Building the Kantorovich potential of three electrons on 8 sites of a square lattice

A finite lattice model has three electrons, at most one per site. The sites are A (3,0), B (0,1), C (1,1), D (2,1), E (3,1), F (1,2), G (2,2), H (3,2):

        A
  B C D E
    F G H

The Coulomb pair energy 120/r is rounded to w = 120, 85, 60, 54, 42, 40, 38 at squared distances r² = 1, 2, 4, 5, 8, 9, 10. The mean occupations are ρ = A 0.35, B 0.35, C 0.55, D 0.3, E 0.5, F 0.35, G 0.25, H 0.35. A plan is a mixture of configurations (lists of occupied sites) with these means, and V is the least mean repulsion of any plan. No quantum state with these occupations has less.

The pair energies are
   B   C   D   E   F   G   H
A 38  54  85 120  42  54  60
B    120  60  40  85  54  38
C        120  60 120  85  54
D            120  85 120  85
E                 54  85 120
F                    120  60
G                        120

Given any potential u on the sites, call a configuration's repulsion minus its sum of u its net energy. If c is the lowest of the 56 net energies, averaging gives V ≥ c + Σ u_i ρ_i. Start from the Fermi–Amaldi potential, 2/3 of Σ_{j≠i} w_ij ρ_j, rounded: u = A 118, B 116, C 139, D 178, E 138, F 143, G 165, H 134. The lowest is ABG, with c = 146 − 118 − 116 − 165 = −253, so V ≥ −253 + 418.95 = 165.95.

If every lowest configuration has at most k electrons in a set S, but ρ(S) > k, raising u on S by δ gains δ(ρ(S) − k), until a fuller configuration ties. Each step scans many sets for an S with a large gain. It lists the configurations that are lowest, then one that ties with them soonest and its present net energy. A site written twice counts double, and is raised by 2δ.
1. S = CEF has ρ = 1.4 but gets none from ABG. BEG has 1 there, at 179 − 116 − 138 − 165 = −240, so δ = 13. Now u = (118, 116, 152, 178, 151, 156, 165, 134), c = −253, V ≥ 184.15.
2. S = ACDE has ρ = 1.7 but gets 1 from ABG, BEG. ACG has 2 there, at 193 − 118 − 152 − 165 = −242, so δ = 11. Now u = (129, 116, 163, 189, 162, 156, 165, 134), c = −264, V ≥ 191.85.
3. S = BCFH has ρ = 1.6 but gets 1 from ABG, ACG, BEG. ACH has 2 there, at 168 − 129 − 163 − 134 = −258, so δ = 6. Now u = (129, 122, 169, 189, 162, 162, 165, 140), c = −270, V ≥ 195.45.
4. S = CDE has ρ = 1.35 but gets at most 1 from ABG, ACG, ACH, BEG. CEG has 2 there, at 230 − 169 − 162 − 165 = −266, so δ = 4. Now u = (129, 122, 173, 193, 166, 162, 165, 140), c = −274, V ≥ 196.85.
5. S = BCDF has ρ = 1.55 but gets 1 from ACG, ACH, BEG, CEG. ADF has 2 there, at 212 − 129 − 193 − 162 = −272, so δ = 2. Now u = (129, 124, 175, 195, 166, 164, 165, 140), c = −276, V ≥ 197.95.
6. S = ABCDE has ρ = 2.05 but gets 2 from ACG, ACH, ADF, BDH, BEG, CEG. ABD has 3 there, at 183 − 129 − 124 − 195 = −265, so δ = 11. Now u = (140, 135, 186, 206, 177, 164, 165, 140), c = −298, V ≥ 198.5.
7. S = BCF has ρ = 1.25 but gets 1 from ABD, ACG, ACH, ADF, BDE, BDH, BEG, CEG. BEF has 2 there, at 179 − 135 − 177 − 164 = −297, so δ = 1. Now u = (140, 136, 187, 206, 177, 165, 165, 140), c = −299, V ≥ 198.75.
8. S = CDEFH has ρ = 2.05 but gets at most 2 from ABD, ACG, ACH, ADF, BDE, BDH, BEF, BEG, CEG. CEF has 3 there, at 234 − 187 − 177 − 165 = −295, so δ = 4. Now u = (140, 136, 191, 210, 181, 169, 165, 144), c = −307, V ≥ 198.95.
9. S = ABBCCDFG has ρ = 3.05 but gets 3 from ACH, ADF, BDE, BDH, BEF, CEF, CEG. ABD has 4 there, at 183 − 140 − 136 − 210 = −303, so δ = 4. Now u = (144, 144, 199, 214, 181, 173, 169, 144), c = −319, V ≥ 199.15.

The lowest configurations can now be mixed into ρ, and such a plan attains the bound:
probability | configuration | repulsion | sum of u
0.2 | ACH | 54 + 60 + 54 = 168 | 487
0.2 | CEG | 60 + 85 + 85 = 230 | 549
0.15 | BDH | 60 + 38 + 85 = 183 | 502
0.15 | BEF | 40 + 85 + 54 = 179 | 498
0.1 | ADF | 85 + 42 + 85 = 212 | 531
0.1 | CEF | 60 + 120 + 54 = 234 | 553
0.05 | ACG | 54 + 54 + 85 = 193 | 512
0.05 | BDE | 60 + 40 + 120 = 220 | 539
Hence V = 0.2·168 + 0.2·230 + 0.15·183 + 0.15·179 + 0.1·212 + 0.1·234 + 0.05·193 + 0.05·220 = 199.15, which is 115 below the mean field, Σ_{i<j} w_ij ρ_i ρ_j ≈ 314.15. Relative to that 115, the gap was 29% initially, 6.3% after step 2, 1.0% after step 5, 0.35% after step 7 and 0.17% after step 8.

Since c doesn't depend on ρ, the same u is a tangent bound for every other density:
charge moved | tangent bound | exact | an optimal plan
0.1 from H to G | 199.15 + 0.1·25 = 201.65 | 201.65 | 0.2 CEG + 0.15 ACG + 0.15 BDH + 0.15 BEF + 0.1 ACH + 0.1 ADF + 0.1 CEF + 0.05 BDE
0.2 from B to F | 199.15 + 0.2·29 = 204.95 | 207.65 | 0.25 CEG + 0.2 ACH + 0.15 ADF + 0.15 BEF + 0.15 DFH + 0.1 CEF
0.35 from H to E | 199.15 + 0.35·37 = 212.1 | 217.9 | 0.2 ACE + 0.2 BDE + 0.2 CEG + 0.15 BEF + 0.1 ADF + 0.1 CEF + 0.05 ACG
0.4 from C to F | 199.15 − 0.4·26 = 188.75 | 195.85 | 0.25 BEF + 0.2 AFH + 0.15 ADF + 0.15 CEG + 0.15 DFH + 0.1 BEG